Choosing operators to bound an ionization energy: 6 electrons in 5 orbitals of ammonia oxide with its N–O bond stretched to 1.85 Å

Ammonia oxide (H₃NO, SMILES [NH3+][O-]), with its N–O bond stretched from 1.35 to 1.85 Å. Bond lengths in Å: N–H3, N–H4 1.04. We keep 6 electrons in 5 delocalized RHF/6-31G orbitals, named by their main parts, and freeze the other 12. Filled in the mean field: 1 = σ(N–H3) + σ(N–H4) + σ(N–O), 2 = σ(N–H3) − σ(N–H4), 3 = σ(N–O). Empty: 4 = σ*(N–H3) + σ*(N–H4), 5 = σ*(N–H3) − σ*(N–H4).

Let a_p and b_p remove an up and a down electron from orbital p, and E_pq = a_p†a_q + b_p†b_q. Then H = Σ h_pq E_pq + ½ Σ (pq|rs) (E_pq E_rs − δ_qr E_ps) is defined by these rounded integrals, with h_pq = h_qp and (pq|rs) = (qp|rs) = (rs|pq). Any others are set to zero. That can drop small repulsion integrals, apart from their mean field, which we add to h. With that and the rounding, this H is only a model of the active space. Energies are in millihartree.
h11 = −3766, h22 = −3273, h33 = −3084, h44 = −2405, h55 = −2442, h13 = −13, h14 = −497, h25 = −475, h34 = 171
(11|11) = 682, (11|22) = 590, (11|33) = 536, (11|44) = 575, (11|55) = 562, (22|22) = 586, (22|33) = 497, (22|44) = 525, (22|55) = 563, (33|33) = 592, (33|44) = 448, (33|55) = 488, (44|44) = 545, (44|55) = 523, (55|55) = 570
(12|12) = 136, (13|13) = 79, (14|14) = 112, (15|15) = 51, (23|23) = 28, (24|24) = 68, (25|25) = 139, (34|34) = 33, (35|35) = 34, (45|45) = 118
(11|13) = −19, (11|14) = 131, (11|25) = 80, (11|34) = −31, (22|13) = −16, (22|14) = 67, (22|25) = 77, (22|34) = −22, (33|13) = 53, (33|14) = 97, (33|25) = 121, (33|34) = −46, (44|13) = −47, (44|14) = 75, (44|25) = 22, (44|34) = −20, (55|13) = −12, (55|14) = 55, (55|25) = 69, (55|34) = −16
(12|15) = −4, (12|23) = −12, (12|24) = −46, (12|35) = 48, (12|45) = 105, (13|14) = 4, (13|25) = 41, (13|34) = 9, (14|25) = 88, (14|34) = −40, (15|23) = 23, (15|24) = 48, (15|35) = −4, (15|45) = −35, (23|24) = 16, (23|35) = 8, (23|45) = −26, (24|35) = −27, (24|45) = −66, (25|34) = −42, (35|45) = 39

Let E₁ be the lowest energy of this finite-basis H for 6 electrons with total spin 0 (sector 1), and E₂ that for 5 electrons with total spin 1/2 (sector 2), in the same orbitals. To bound E₂ − E₁ we need both energies from both sides. ⟨H⟩ is linear in the moments γ_pq = ⟨E_pq⟩ and Γ(pq|rs) = ⟨E_pq E_rs⟩ − δ_qr γ_ps, the spin-free one- and two-electron reduced density matrices (RDMs). As H is real, we can take the state to be real, with γ_pq = γ_qp and Γ(pq|rs) = Γ(rs|pq) = Γ(qp|sr). Minimizing ⟨H⟩ over all values of the moments that meet a chosen set of necessary conditions is a semidefinite program, and gives a lower bound (the variational 2-RDM method, or bootstrap).

Our operators are the excitations E_pq, the triplet excitations M_pq = √6 b_p†a_q, the singlet pairs S_pq = b_q a_p + b_p a_q, the triplet pairs T_pq = √6 a_q a_p, the hole pairs S† and T†, and c_p = √2 a_p and c†. The square roots only clear fractions. Averaging a state over all directions of its spin leaves γ and Γ unchanged, so we always do so, for trial states too. Then γ and Γ determine the averages of our operators' products. Normal ordering gives
⟨M_pq†M_rs⟩ = 3δ_pr γ_qs − Γ(qp|rs) − 2Γ(qs|rp)
⟨S_pq†S_rs⟩ = Γ(pr|qs) + Γ(ps|qr)
For holes, add 2δ_pq w_rs + 2δ_rs w_pq − δ_ps w_rq − δ_rq w_ps to each Γ(pq|rs), where w = δ − γ.

The N-representability conditions that we impose are:
- Sum rules, two for the number of electrons and one for the total spin: in sector 1, Σ γ_pp = 6, Σ_r Γ(pq|rr) = 5γ_pq and Σ_r Γ(pr|rq) = −γ_pq, and in sector 2, Σ γ_pp = 5, Σ_r Γ(pq|rr) = 4γ_pq and Σ Γ(pq|qp) = −4.
- Box bounds: 0 ≤ γ_pp ≤ 2, 0 ≤ Γ(pp|qq) ≤ 4, and any other γ is within ±1 and Γ within ±2.
- ⟨A†A⟩ ≥ 0 for each single operator A above.
- The square O†O has ⟨O†O⟩ ≥ 0 for every real combination O of the operators in a chosen basis, so that their moment matrix ⟨A†B⟩ is positive semidefinite. It has a block for each type of operator, and the constant 1 counts as type E. Complete blocks give the P (S, T), Q (S†, T†) and G (E, M) conditions.

This H is small enough to diagonalize, so we do that first. To make a trial state for each sector, we take the main kets of its exact lowest state, and optimize and round their amplitudes. Each trial state, which we don't normalize, gives an upper bound. In its kets, pq creates the singlet pair a_p†b_q† + a_q†b_p†, pp creates a_p†b_p†, and a lone p creates a_p†.
ψ₁ = 500|11 22 33⟩ − 41|11 33 55⟩ − 25|22 33 44⟩ − 22|11 33 44⟩ + 16|12 33 45⟩ − 12|13 22 44⟩ − 11|11 23 45⟩ − 10|11 22 44⟩ − 10|11 22 55⟩ − 10|22 33 55⟩ − 6|14 25 33⟩ + 4|33 44 55⟩ + 2|11 25 34⟩ − 2|13 22 55⟩ + 2|13 44 55⟩
Its energy is U₁ ≈ −12419.562, and its correlation energy, counted from its first ket, is 40. The orbitals hold 1.99, 1.97, 1.99, 0.02 and 0.02 electrons, each rounded separately.

ψ₂ = 200|11 22 3⟩ + 21|11 25 3⟩ − 13|11 55 3⟩ − 10|11 22 4⟩ + 10|14 22 3⟩ − 8|22 44 3⟩ − 7|11 44 3⟩ + 6|12 45 3⟩ + 5|22 33 1⟩ + 4|11 35 2⟩ − 4|11 45 2⟩ − 4|22 44 1⟩ − 4|22 55 3⟩ − 3|12 33 5⟩ − 2|13 22 4⟩ − 2|14 55 3⟩ + 2|25 33 1⟩ − 2|25 44 3⟩ − |14 25 3⟩
Its energy is U₂ ≈ −11913.139, and its correlation energy, counted from the determinant of its most occupied natural orbitals, is 32. The orbitals hold 1.98, 1.97, 1.00, 0.02 and 0.03 electrons. We also solve each sector with complete blocks beforehand, and use those bounds and the exact energies to decide when to stop.

Each sector's gap is its U minus its lower bound, a gain is a rise of that bound, and the window on E₂ − E₁ is the sum of the two gaps. We use one basis for both sectors. We start from 61 operators, and add 9 by a quick search in sector 1 that, after each solve, takes the candidate with the highest estimated gain per operator. That gives this basis:
Complete blocks: E, S, T, T†
Block M: M12, M14, M25, M41, M45, M52, M54
Block S†: S11†, S44†
The bounds are then −12426.12 and −11935.50.

At each step we look for single operators or groups of up to three that would rule out either sector's minimizer, and shortlist them by cheap estimates that use the trial states. We try each candidate by solving both sectors again, and keep the one that narrows the window most per operator. Those that we show or work through are picked afterwards: the winner, the best for each sector alone, and a sample that favours the better ones. We give each with the lowest eigenvalue that its block would have at each sector's minimizer. It can gain only where that is negative. Choices are made before rounding, and ties or very near ties are broken arbitrarily. Gains, losses and computed bounds follow from the rounded gaps, so a very small gain or loss shows as zero. Moments, matrix entries, weights and other diagnostics are each rounded from unrounded values, so they can disagree in the last digits, or show as zero when small. Numbers are computed in floating point unless they are called proved. Proved bounds are rounded outwards, and their differences come from the printed numbers. By the minimizer we mean the optimal moments, taken near their analytic centre if they aren't unique.

Step 1. The gaps are 6.56 and 22.36. We try 28 candidates, and show 10.
Sector 2. The off-diagonal moments that lower the minimizer's energy most, relative to ψ₂, are Γ(13|13) = −0.17 (0.00 in ψ₂; coefficient 79 in ⟨H⟩, counting every term with this moment), γ34 = −0.074 (−0.046 in ψ₂; coefficient 342 in ⟨H⟩) and Γ(25|25) = −0.16 (−0.13 in ψ₂; coefficient 139 in ⟨H⟩).
The minimizer in sector 2 has Γ(13|13) = −0.17 (0.00 in ψ₂; coefficient 79 in ⟨H⟩), γ11 = 1.98, γ33 = 1.01, Γ(11|11) = 1.96 and Γ(33|33) = 0.03. For O = S11† + S33†,
⟨O†O⟩ = [4 − 4γ11 + 2Γ(11|11)] + [4 − 4γ33 + 2Γ(33|33)] + 4Γ(13|13) = 0.00 + 0.02 − 0.68 = −0.66, against 0.023 in ψ₂.
add | eigenvalue in sector 1 | in sector 2 | gain in sector 1 | in sector 2
M15, M24, M42 | −0.00081 | −0.014 | 0.03 | 0.39
M21 | −0.00032 | −0.000021 | 0.01 | 0.00
M31 | −0.000083 | −0.0026 | 0.00 | 0.07
M34 | −0.022 | −0.0037 | 0.35 | 0.12
M34, M43 | −0.045 | −0.016 | 1.24 | 0.64
M43 | −0.020 | −0.014 | 0.89 | 0.62
S22†, S33† | −0.041 | −0.39 | 0.44 | 8.46
S22†, S33†, S55† | −0.077 | −0.40 | 1.60 | 10.18
S25† | −0.0040 | −0.00083 | 0.03 | 0.01
S33† | −0.020 | −0.34 | 0.09 | 6.18
We keep S33†, which puts a singlet pair into σ(N–O).

The dual solution is a certificate: it writes ⟨H⟩ as the bound plus nonnegative terms, such as weighted squares. A term's slack is its value in ψ, so the slacks add up to the gap and show where the bound, or ψ, falls short. In a tight certificate, an operator's square can therefore have a large weight only if the operator nearly annihilates ψ. A certificate's split into squares isn't unique, so squares that we quote in different places can come from different splits.

Step 2. The gaps are 6.47 and 16.18. We try 27 candidates, and show 7.
Sector 1. Terms with most slack, taking at most one from each block: the square of E12 + 0.98 E35 + 0.67 E15 + 0.67 E45 + … with weight 79 has 1.0; the square of M45 + 0.98 M54 + 0.88 M12 with weight 32 has 0.9.
Sector 1. Off the diagonal, the energy is lowered most by Γ(25|33) = −0.023 (0.000 in ψ₁; coefficient 242 in ⟨H⟩), Γ(25|25) = −0.190 (−0.162 in ψ₁; coefficient 139 in ⟨H⟩) and Γ(14|34) = 0.09 (0.05 in ψ₁; coefficient −80 in ⟨H⟩).
The minimizer in sector 1 has Γ(23|23) = −0.014 (0.005 in ψ₁; coefficient 28 in ⟨H⟩), γ22 = 1.973, γ33 = 1.989, γ55 = 0.03, Γ(22|22) = 1.964, Γ(25|25) = −0.19, Γ(33|33) = 1.984, Γ(35|35) = −0.07 and Γ(55|55) = 0.03. For O = S22† + 0.9 S33† + 0.1 S55†,
⟨O†O⟩ = [4 − 4γ22 + 2Γ(22|22)] + 0.81[4 − 4γ33 + 2Γ(33|33)] + 0.01[4 − 4γ55 + 2Γ(55|55)] + 3.6Γ(23|23) + 0.4Γ(25|25) + 0.36Γ(35|35) = 0.036 + 0.010 + 0.039 − 0.050 − 0.076 − 0.025 = −0.066, against 0.015 in ψ₁.
add | eigenvalue 1 | eigenvalue 2 | gain 1 | gain 2
M34 | −0.018 | −0.0038 | 0.29 | 0.10
M43 | −0.019 | −0.013 | 0.87 | 0.58
M53 | −0.00030 | −0.0044 | 0.03 | 0.14
M55 | −0.000006 | −0.0090 | 0.01 | 0.16
S22† | −0.026 | −0.20 | 0.35 | 2.28
S22†, S55† | −0.066 | −0.21 | 1.51 | 4.00
S34† | −0.0057 | −0.021 | 0.19 | 0.89
We keep S22† and S55†. To see why S22† and S55† go together, note that S22†|11 55 3⟩ = S55†|11 22 3⟩. These kets have amplitudes −13 and 200 in ψ₂, so they cancel in S22† + 0.065 S55†. Its square averages to 0.0051 in ψ₂, against 0.022 for S22† alone. The new certificate in sector 2 has S55† in the square of S22† + 0.94 S11† + 0.32 S33† + 0.11 S55† + …, with weight 30, and its cross terms with S55† supply 12 of the coefficient 51 of Γ(15|15) in ⟨H⟩.

Step 3. The gaps are 4.96 and 12.18. We try 22 candidates, and show 8.
Sector 2. Slack in each block or other part of the certificate, leaving out any that rounds to zero: E 7.9, M 0.4, S 2.0, S† 0.8, T 0.9, T† 0.2.
Sector 2. Terms with most slack: the square of E23 + 0.85 E15 + 0.63 E35 + 0.38 E12 + … with weight 65 has 1.7; the square of S45 + 0.69 S35 − 0.44 S24 − 0.33 S15 + … with weight 76 has 0.8.
The minimizer in sector 1 has Γ(23|45) = 0.005 (0.013 in ψ₁; coefficient −52 in ⟨H⟩) and Γ(14|34) = 0.083 (0.048 in ψ₁; coefficient −80 in ⟨H⟩). For A = M34, B = M25, C = M41 and D = M52,
⟨A†A⟩ = 3γ44 − 2Γ(33|44) − Γ(34|43) = 0.026
⟨A†B⟩ = −2Γ(23|45) − Γ(25|43) = 0.003, ⟨B†B⟩ = 3γ55 − 2Γ(22|55) − Γ(25|52) = 0.073
⟨A†C⟩ = −3Γ(14|34) = −0.25, ⟨B†C⟩ = −Γ(14|25) − 2Γ(15|24) = 0.23, ⟨C†C⟩ = 3γ11 − 2Γ(11|44) − Γ(14|41) = 5.92
⟨A†D⟩ = −2Γ(24|35) − Γ(25|34) = −0.21, ⟨B†D⟩ = −3Γ(25|25) = 0.53, ⟨C†D⟩ = −2Γ(12|54) − Γ(14|52) = 0.02, ⟨D†D⟩ = 3γ22 − 2Γ(22|55) − Γ(25|52) = 5.91
So O = A − 0.9B + 0.1C + 0.1D has ⟨O†O⟩ = −0.030, against 0.023 in ψ₁.
add | eigenvalue 1 | eigenvalue 2 | gain 1 | gain 2
M13 | −0.00010 | −0.00010 | 0.00 | 0.00
M21 | −0.0026 | 0 | 0.13 | 0.00
M33 | −0.0040 | −0.0061 | 0.08 | 0.31
M34 | −0.024 | −0.0051 | 0.49 | 0.16
M34, M43 | −0.044 | −0.016 | 1.38 | 0.66
M43 | −0.018 | −0.012 | 0.99 | 0.59
S12†, S35† | 0 | −0.021 | 0.00 | 0.76
S13† | −0.016 | −0.0095 | 0.78 | 0.50
We keep M43.

Step 4. The gaps are 3.97 and 11.59. We try 22 candidates, and show 8.
The minimizer in sector 1 has Γ(13|33) = −0.001 (0.006 in ψ₁; coefficient 106 in ⟨H⟩). For A = S13† and B = S33†,
⟨A†A⟩ = 2 − γ11 − γ33 + Γ(11|33) + Γ(13|31) = 0.002
⟨A†B⟩ = −2γ13 + 2Γ(13|33) = −0.015, ⟨B†B⟩ = 4 − 4γ33 + 2Γ(33|33) = 0.015
So O = A + 0.7B has ⟨O†O⟩ = −0.012, against 0.0008 in ψ₁.
add | eigenvalue 1 | eigenvalue 2 | gain 1 | gain 2
M44 | −0.00047 | −0.0015 | 0.02 | 0.04
M55 | −0.000003 | −0.0029 | 0.00 | 0.10
S12†, S23†, S45† | −0.016 | −0.025 | 0.67 | 1.02
S12†, S35†, S45† | −0.0050 | −0.031 | 0.09 | 1.54
S13† | −0.014 | −0.010 | 0.71 | 0.52
S14† | −0.0058 | −0.0061 | 0.15 | 0.19
S25† | −0.0058 | −0.0088 | 0.08 | 0.17
S34† | −0.0043 | −0.015 | 0.06 | 0.52
We keep S13†. Since S13† puts an electron into the nearly full σ(N–O), it nearly annihilates ψ₁, and its square averages to only 0.0024 there. The new certificate in sector 1 has S13† in the square of S13† + 0.74 S33† + 0.14 S11† − 0.02 S22† + …, with weight 60, and its cross terms with S13† supply −4.9 of the coefficient −24 of Γ(12|32) in ⟨H⟩.

Step 5. The gaps are 3.26 and 11.07. We try 22 candidates, and show 7.
The minimizer in sector 2 has Γ(11|22) = 3.876 (3.904 in ψ₂) and Γ(15|23) = −0.06 (−0.01 in ψ₂; coefficient 46 in ⟨H⟩). For A = S12†, B = S35† and C = S45†,
⟨A†A⟩ = 2 − γ11 − γ22 + Γ(11|22) + Γ(12|21) = 0.002
⟨A†B⟩ = Γ(13|25) + Γ(15|23) = −0.14, ⟨B†B⟩ = 2 − γ33 − γ55 + Γ(33|55) + Γ(35|53) = 0.97
⟨A†C⟩ = Γ(14|25) + Γ(15|24) = −0.15, ⟨B†C⟩ = −γ34 + Γ(34|55) + Γ(35|54) = 0.06, ⟨C†C⟩ = 2 − γ44 − γ55 + Γ(44|55) + Γ(45|54) = 1.96
So O = A + 0.1B + 0.1C has ⟨O†O⟩ = −0.026, against 0.0066 in ψ₂.
add | eigenvalue 1 | eigenvalue 2 | gain 1 | gain 2
M21 | −0.0028 | 0 | 0.14 | 0.00
M31 | −0.00031 | −0.0057 | 0.01 | 0.16
M34 | −0.022 | −0.0036 | 0.39 | 0.14
M44 | −0.00082 | −0.0013 | 0.03 | 0.03
M53 | −0.00021 | 0 | 0.01 | 0.00
S12†, S23†, S45† | −0.016 | −0.022 | 0.67 | 0.87
S12†, S35†, S45† | −0.0057 | −0.029 | 0.22 | 1.45
We keep S12†, S35† and S45†. Note that S12†|12 45 3⟩ = −2 S45†|11 22 3⟩ and S12†|14 25 3⟩ = S45†|11 22 3⟩. In ψ₂, |12 45 3⟩, |14 25 3⟩ and |11 22 3⟩ have amplitudes 6, −1 and 200, so they cancel in S12† + 0.065 S45†. Its square averages to 0.0017 in ψ₂, against 0.010 for S12† alone. The new certificate in sector 2 has S45† in the square of S12† + 0.1 S35† + 0.07 S45†, with weight 87.

Step 6. The gaps are 3.04 and 9.62. We try 24 candidates, and show 9.
The minimizer in sector 1 has Γ(24|35) = 0.067 (0.035 in ψ₁; coefficient −54 in ⟨H⟩). For A = S23† and B = S45†,
⟨A†A⟩ = 2 − γ22 − γ33 + Γ(22|33) + Γ(23|32) = 0.002
⟨A†B⟩ = Γ(24|35) + Γ(25|34) = 0.139, ⟨B†B⟩ = 2 − γ44 − γ55 + Γ(44|55) + Γ(45|54) = 1.97
So O = A − 0.07B has ⟨O†O⟩ = −0.0078, against 0.0010 in ψ₁.
add | eigenvalue 1 | eigenvalue 2 | gain 1 | gain 2
M23 | −0.0023 | 0 | 0.05 | 0.00
M23, M32, M35 | −0.014 | −0.00073 | 0.32 | 0.00
M33 | −0.00019 | −0.011 | 0.01 | 0.50
M34 | −0.027 | −0.0021 | 0.52 | 0.05
M42 | −0.000062 | −0.00084 | 0.00 | 0.00
S15† | −0.000074 | −0.0017 | 0.00 | 0.04
S23† | −0.014 | −0.011 | 0.45 | 0.27
S24† | −0.000053 | −0.00043 | 0.00 | 0.02
S34† | −0.0022 | −0.0062 | 0.05 | 0.04
We keep S23†, which puts a singlet pair into σ(N–H3) − σ(N–H4) and σ(N–O). Since S23† puts an electron into the nearly full σ(N–O), it nearly annihilates ψ₁, and its square averages to only 0.0045 there. The new certificate in sector 1 has S23† in the square of S12† − 0.74 S23† + 0.13 S45† + …, with weight 52, and its cross terms with S23† supply −10 of the coefficient −54 of Γ(24|35) in ⟨H⟩.

Step 7. The gaps are 2.591 and 9.35. We try 20 candidates, and show 10.
The minimizer in sector 1 has Γ(33|34) = 0.015 (0.000 in ψ₁; coefficient −92 in ⟨H⟩). For A = S34†, B = S33† and C = S22†,
⟨A†A⟩ = 2 − γ33 − γ44 + Γ(33|44) + Γ(34|43) = 0
⟨A†B⟩ = −2γ34 + 2Γ(33|34) = 0.0035, ⟨B†B⟩ = 4 − 4γ33 + 2Γ(33|33) = 0.006
⟨A†C⟩ = 2Γ(23|24) = −0.001, ⟨B†C⟩ = 2Γ(23|23) = 0.013, ⟨C†C⟩ = 4 − 4γ22 + 2Γ(22|22) = 0.036
So O = A − 0.8B + 0.3C has ⟨O†O⟩ = −0.0054, against 0.0029 in ψ₁.
add | eigenvalue 1 | eigenvalue 2 | gain 1 | gain 2
M11 | −0.00059 | −0.0024 | 0.023 | 0.07
M23 | −0.0021 | 0 | 0.011 | 0.00
M23, M32 | −0.013 | 0 | 0.144 | 0.00
M33 | −0.00018 | −0.010 | 0.008 | 0.45
M33, M34 | −0.014 | −0.016 | 0.253 | 0.66
M44, M55 | −0.0022 | −0.011 | 0.014 | 0.14
S14† | −0.0044 | −0.0021 | 0.088 | 0.03
S24† | −0.000016 | −0.00066 | 0.000 | 0.02
S25† | −0.0084 | −0.0071 | 0.294 | 0.32
S34† | −0.0035 | −0.0081 | 0.086 | 0.05
We keep S25†. Note that S25†|11 25 3⟩ = −S55†|11 22 3⟩ and S25†|11 35 2⟩ = 0.5 S55†|11 22 3⟩. In ψ₂, |11 25 3⟩, |11 35 2⟩ and |11 22 3⟩ have amplitudes 21, 4 and 200, so they cancel in S25† + 0.095 S55†. Its square averages to 0.0092 in ψ₂, against 0.042 for S25† alone. The new certificate in sector 2 has S25† in the square of S33† + 0.89 S13† + 0.66 S11† + 0.61 S22† + 0.54 S25† + 0.12 S55† + …, with weight 36, and its cross terms with S25† supply 48 of the coefficient 154 of Γ(22|25) in ⟨H⟩.

Step 8. The gaps are 2.297 and 9.03. We try 23 candidates, and show 9.
The minimizer in sector 1 has Γ(13|43) = −0.0022 (0.0000 in ψ₁; coefficient 18 in ⟨H⟩) and Γ(22|55) = 0.008 (0.012 in ψ₁). For A = S14†, B = S25† and C = S33†,
⟨A†A⟩ = 2 − γ11 − γ44 + Γ(11|44) + Γ(14|41) = 0.0041
⟨A†B⟩ = Γ(12|45) + Γ(15|42) = −0.0061, ⟨B†B⟩ = 2 − γ22 − γ55 + Γ(22|55) + Γ(25|52) = 0.007
⟨A†C⟩ = 2Γ(13|43) = −0.0043, ⟨B†C⟩ = 2Γ(23|53) = −0.0003, ⟨C†C⟩ = 4 − 4γ33 + 2Γ(33|33) = 0.005
So O = A + 0.7B + 0.6C has ⟨O†O⟩ = −0.0046, against 0.0037 in ψ₁.
add | eigenvalue 1 | eigenvalue 2 | gain 1 | gain 2
M11 | −0.00053 | −0.0021 | 0.022 | 0.06
M23 | −0.0018 | 0 | 0.006 | 0.00
M33 | −0.000001 | −0.010 | 0.000 | 0.43
M33, M34 | −0.011 | −0.017 | 0.181 | 0.68
M33, M34, M44 | −0.011 | −0.019 | 0.188 | 0.79
M34 | −0.011 | −0.0027 | 0.177 | 0.08
M44 | −0.00014 | −0.0010 | 0.005 | 0.03
M44, M55 | −0.00043 | −0.011 | 0.006 | 0.17
S14† | −0.0048 | −0.0025 | 0.097 | 0.07
We keep M33, which flips the spin in σ(N–O).

Step 9. The gaps are 2.297 and 8.60. We try 22 candidates, and show 9.
Sector 2. Slack by part: E 4.1, M 0.3, S 1.3, S† 1.4, T 1.0, T† 0.5.
Sector 2. Off the diagonal, the energy is lowered most by Γ(14|14) = −0.112 (−0.080 in ψ₂; coefficient 112 in ⟨H⟩), Γ(25|25) = −0.151 (−0.127 in ψ₂; coefficient 139 in ⟨H⟩) and Γ(13|25) = −0.08 (−0.03 in ψ₂; coefficient 82 in ⟨H⟩).
The minimizer in sector 1 has Γ(13|43) = −0.0022 (0.0000 in ψ₁; coefficient 18 in ⟨H⟩) and Γ(22|55) = 0.008 (0.012 in ψ₁). For A = S14†, B = S25† and C = S33†,
⟨A†A⟩ = 2 − γ11 − γ44 + Γ(11|44) + Γ(14|41) = 0.0041
⟨A†B⟩ = Γ(12|45) + Γ(15|42) = −0.0061, ⟨B†B⟩ = 2 − γ22 − γ55 + Γ(22|55) + Γ(25|52) = 0.007
⟨A†C⟩ = 2Γ(13|43) = −0.0043, ⟨B†C⟩ = 2Γ(23|53) = −0.0003, ⟨C†C⟩ = 4 − 4γ33 + 2Γ(33|33) = 0.005
So O = A + 0.7B + 0.6C has ⟨O†O⟩ = −0.0046, against 0.0037 in ψ₁.
add | eigenvalue 1 | eigenvalue 2 | gain 1 | gain 2
M11 | −0.00055 | −0.0020 | 0.022 | 0.06
M13, M44, M55 | −0.0015 | −0.016 | 0.024 | 0.43
M21 | −0.0041 | −0.00052 | 0.033 | 0.00
M22 | −0.00041 | −0.00086 | 0.011 | 0.02
M24 | −0.0011 | 0 | 0.003 | 0.00
M34 | −0.011 | −0.0076 | 0.181 | 0.25
M55 | −0.000068 | −0.0027 | 0.002 | 0.08
S14† | −0.0048 | −0.0021 | 0.097 | 0.05
S24† | −0.000050 | −0.0013 | 0.002 | 0.04
We keep M34.

Step 10. The gaps are 2.116 and 8.35. We try 19 candidates, and show 7.
Sector 1. Slack by part: single operators 0.01, E 1.40, M 0.03, S 0.10, S† 0.11, T† 0.47.
Sector 1. Terms with most slack: the square of E12 + 0.97 E45 − 0.55 E54 − 0.45 E21 + … with weight 50 has 0.5; the square of T15† + 0.95 T24† − 0.53 T35† − 0.12 T12† + … with weight 64 has 0.36.
The minimizer in sector 2 has Γ(23|35) = −0.137 (−0.116 in ψ₂; coefficient 16 in ⟨H⟩) and Γ(12|53) = −0.007 (−0.002 in ψ₂; coefficient 96 in ⟨H⟩). For A = S23†, B = S15†, C = S12† and D = S35†,
⟨A†A⟩ = 2 − γ22 − γ33 + Γ(22|33) + Γ(23|32) = 0.0219
⟨A†B⟩ = Γ(12|53) + Γ(13|52) = −0.0091, ⟨B†B⟩ = 2 − γ11 − γ55 + Γ(11|55) + Γ(15|51) = 0.015
⟨A†C⟩ = −γ13 + Γ(12|23) + Γ(13|22) = 0.0080, ⟨B†C⟩ = −γ25 + Γ(11|25) + Γ(12|51) = 0.0039, ⟨C†C⟩ = 2 − γ11 − γ22 + Γ(11|22) + Γ(12|21) = 0.018
⟨A†D⟩ = −γ25 + Γ(23|35) + Γ(25|33) = −0.1344, ⟨B†D⟩ = −γ13 + Γ(13|55) + Γ(15|53) = 0.005, ⟨C†D⟩ = Γ(13|25) + Γ(15|23) = −0.096, ⟨D†D⟩ = 2 − γ33 − γ55 + Γ(33|55) + Γ(35|53) = 0.970
So O = A + 0.4B + 0.3C + 0.17D has ⟨O†O⟩ = −0.0024, against 0.012 in ψ₂.
add | eigenvalue 1 | eigenvalue 2 | gain 1 | gain 2
M11, M22 | −0.0012 | −0.010 | 0.019 | 0.22
M13, M44, M55 | −0.0018 | −0.017 | 0.027 | 0.46
M21, M23 | −0.0048 | 0 | 0.044 | 0.00
M31 | −0.00012 | −0.0045 | 0.004 | 0.03
M44, M55 | −0.0015 | −0.015 | 0.008 | 0.31
S14† | −0.0042 | −0.0026 | 0.093 | 0.07
S15† | −0.00030 | −0.0020 | 0.006 | 0.07
We keep M13, M44 and M55. Note that M55|11 25 3⟩ = M52|11 22 3⟩. These kets have amplitudes 21 and 200 in ψ₂, so they cancel in M55 − 0.1 M52. Its square averages to 0.023 in ψ₂, against 0.072 for M55 alone. The new certificate in sector 2 has M55 in the square of M44 + 0.71 M55 + 0.48 M14 − 0.1 M52 − 0.1 M41 + …, with weight 27, and its cross terms with M55 supply −29 of the coefficient −70 of Γ(15|54) in ⟨H⟩.

Step 11. The gaps are 2.089 and 7.89. We try 16 candidates, and show 8.
Sector 2. Terms with most slack: the square of E14 − 0.51 E34 − 0.44 E13 − 0.6 + … with weight 142 has 1.1; the square of S12† + 0.62 S23† + 0.2 S35† + 0.04 S45† with weight 62 has 0.8.
The minimizer in sector 2 has Γ(23|35) = −0.149 (−0.116 in ψ₂; coefficient 16 in ⟨H⟩) and Γ(12|53) = −0.006 (−0.002 in ψ₂; coefficient 96 in ⟨H⟩). For A = S23†, B = S15† and C = S35†,
⟨A†A⟩ = 2 − γ22 − γ33 + Γ(22|33) + Γ(23|32) = 0.02533
⟨A†B⟩ = Γ(12|53) + Γ(13|52) = −0.00795, ⟨B†B⟩ = 2 − γ11 − γ55 + Γ(11|55) + Γ(15|51) = 0.0138
⟨A†C⟩ = −γ25 + Γ(23|35) + Γ(25|33) = −0.1465, ⟨B†C⟩ = −γ13 + Γ(13|55) + Γ(15|53) = 0.0070, ⟨C†C⟩ = 2 − γ33 − γ55 + Γ(33|55) + Γ(35|53) = 0.970
So O = A + 0.5B + 0.15C has ⟨O†O⟩ = −0.00025, against 0.011 in ψ₂.
add | eigenvalue 1 | eigenvalue 2 | gain 1 | gain 2
M11 | −0.00036 | −0.0033 | 0.007 | 0.09
M15, M32 | −0.00052 | −0.0024 | 0.001 | 0.01
M15, M32, M51 | −0.00053 | −0.0044 | 0.001 | 0.03
M24, M51 | −0.00025 | 0 | 0.000 | 0.00
M31 | −0.00039 | −0.0068 | 0.006 | 0.07
M35, M42, M53 | −0.0030 | 0 | 0.046 | 0.00
S14† | −0.0041 | −0.0029 | 0.086 | 0.11
S15† | −0.00032 | −0.00075 | 0.009 | 0.02
We keep S14†.

Step 12. The gaps are 2.003 and 7.78. We try 17 candidates, and show 10.
The minimizer in sector 1 has γ44 = 0.0220 (0.0203 in ψ₁) and Γ(33|44) = 0.0333 (0.0344 in ψ₁). For A = S34† and B = S14†,
⟨A†A⟩ = 2 − γ33 − γ44 + Γ(33|44) + Γ(34|43) = 0.0003
⟨A†B⟩ = −γ13 + Γ(13|44) + Γ(14|43) = −0.0030, ⟨B†B⟩ = 2 − γ11 − γ44 + Γ(11|44) + Γ(14|41) = 0.0048
So O = A + 0.5B has ⟨O†O⟩ = −0.0015, against 0.00071 in ψ₁.
add | eigenvalue 1 | eigenvalue 2 | gain 1 | gain 2
M11 | −0.00016 | −0.0029 | 0.007 | 0.09
M15, M42, M51 | −0.000067 | −0.0050 | 0.000 | 0.05
M21 | −0.0036 | 0 | 0.028 | 0.00
M22 | −0.00015 | −0.0011 | 0.007 | 0.02
M24, M35, M42 | −0.0025 | 0 | 0.009 | 0.00
M31 | −0.00049 | −0.0071 | 0.022 | 0.06
M32 | −0.00014 | 0 | 0.000 | 0.00
M35, M42, M53 | −0.0032 | 0 | 0.060 | 0.00
S24† | −0.00025 | −0.000036 | 0.003 | 0.00
S34† | −0.0016 | −0.0053 | 0.069 | 0.06
We keep S34†. The operator S34† + 0.6 S14† puts an electron into the combination of orbitals φ3 + 0.6φ1 (where φ_p is orbital p), which already holds 2.00 electrons. So its square averages to only 0.00076 in ψ₁, against 0.0026 for S34† alone. The new certificate in sector 1 has S34† in the square of S34† + 0.82 S14† + 0.27 S25† + 0.27 S11† + …, with weight 54.

Step 13. The gaps are 1.934 and 7.72. We try 12 candidates, and show 7.
The minimizer in sector 1 has Γ(33|55) = 0.0442 (0.0427 in ψ₁). For A = M35, B = M42 and C = M53,
⟨A†A⟩ = 3γ55 − 2Γ(33|55) − Γ(35|53) = 0.0074
⟨A†B⟩ = −Γ(24|35) − 2Γ(25|34) = −0.175, ⟨B†B⟩ = 3γ22 − 2Γ(22|44) − Γ(24|42) = 5.88
⟨A†C⟩ = −3Γ(35|35) = 0.136, ⟨B†C⟩ = −2Γ(23|54) − Γ(24|53) = −0.01, ⟨C†C⟩ = 3γ33 − 2Γ(33|55) − Γ(35|53) = 5.91
So O = A + 0.03B − 0.02C has ⟨O†O⟩ = −0.00087, against 0.00027 in ψ₁.
add | eigenvalue 1 | eigenvalue 2 | gain 1 | gain 2
M11 | −0.00011 | −0.0028 | 0.003 | 0.08
M15, M32 | 0 | −0.00020 | 0.000 | 0.00
M21 | −0.0028 | 0 | 0.018 | 0.00
M22 | −0.00010 | −0.0010 | 0.003 | 0.02
M31 | −0.00041 | −0.0036 | 0.012 | 0.03
M35, M42, M53 | −0.0015 | 0 | 0.026 | 0.00
S15† | −0.00017 | −0.0014 | 0.011 | 0.05
We keep M11. The new certificate in sector 2 has M11 in the square of M44 + 0.66 M55 − 0.6 M13 + 0.38 M11 + …, with weight 26.

With 18 operators added, the gaps are 1.931 and 7.64. We stop here to keep the program small. Complete blocks would leave 1.459 and 6.35.

The sum-of-squares certificate for the conditions that we chose, rounded to rational numbers and verified in exact arithmetic, proves E₁ ≥ −12421.494. These are some of its main squares:
weight | operator | slack
337 | E25 + 0.52 E14 − 0.23 E34 − 0.13 E44 + … | 0.22
239 | E14 − 0.3 E34 − 0.15 E31 + 0.15 + … | 0.21
45 | S44 + 0.82 S55 − 0.21 S25 − 0.18 S14 + … | 0.04
34 | M14 + 0.88 M25 − 0.21 M34 − 0.11 M52 + … | 0.03

The sum-of-squares certificate for the conditions that we chose, rounded to rational numbers and verified in exact arithmetic, proves E₂ ≥ −11920.79. These are some of its main squares:
weight | operator | slack
314 | E25 + 0.52 E14 + 0.14 E13 + 0.14 + … | 0.7
156 | S45 − 0.32 S24 − 0.22 S15 + 0.15 S35 + … | 0.2
86 | S44 + 0.49 S55 − 0.32 S25 − 0.24 S14 + … | 0.2
33 | M25 + 0.76 M14 + 0.37 M44 − 0.32 M34 + … | 0.4

With the trial states, we have proved −12421.50 ≤ E₁ ≤ −12419.56 and −11920.79 ≤ E₂ ≤ −11913.13, and so 498.77 ≤ E₂ − E₁ ≤ 508.37. In particular, sector 1 is the lower. This holds for this rounded H, and is not a bound for the real molecule. Our earlier diagonalization gave E₂ − E₁ ≈ 505.71.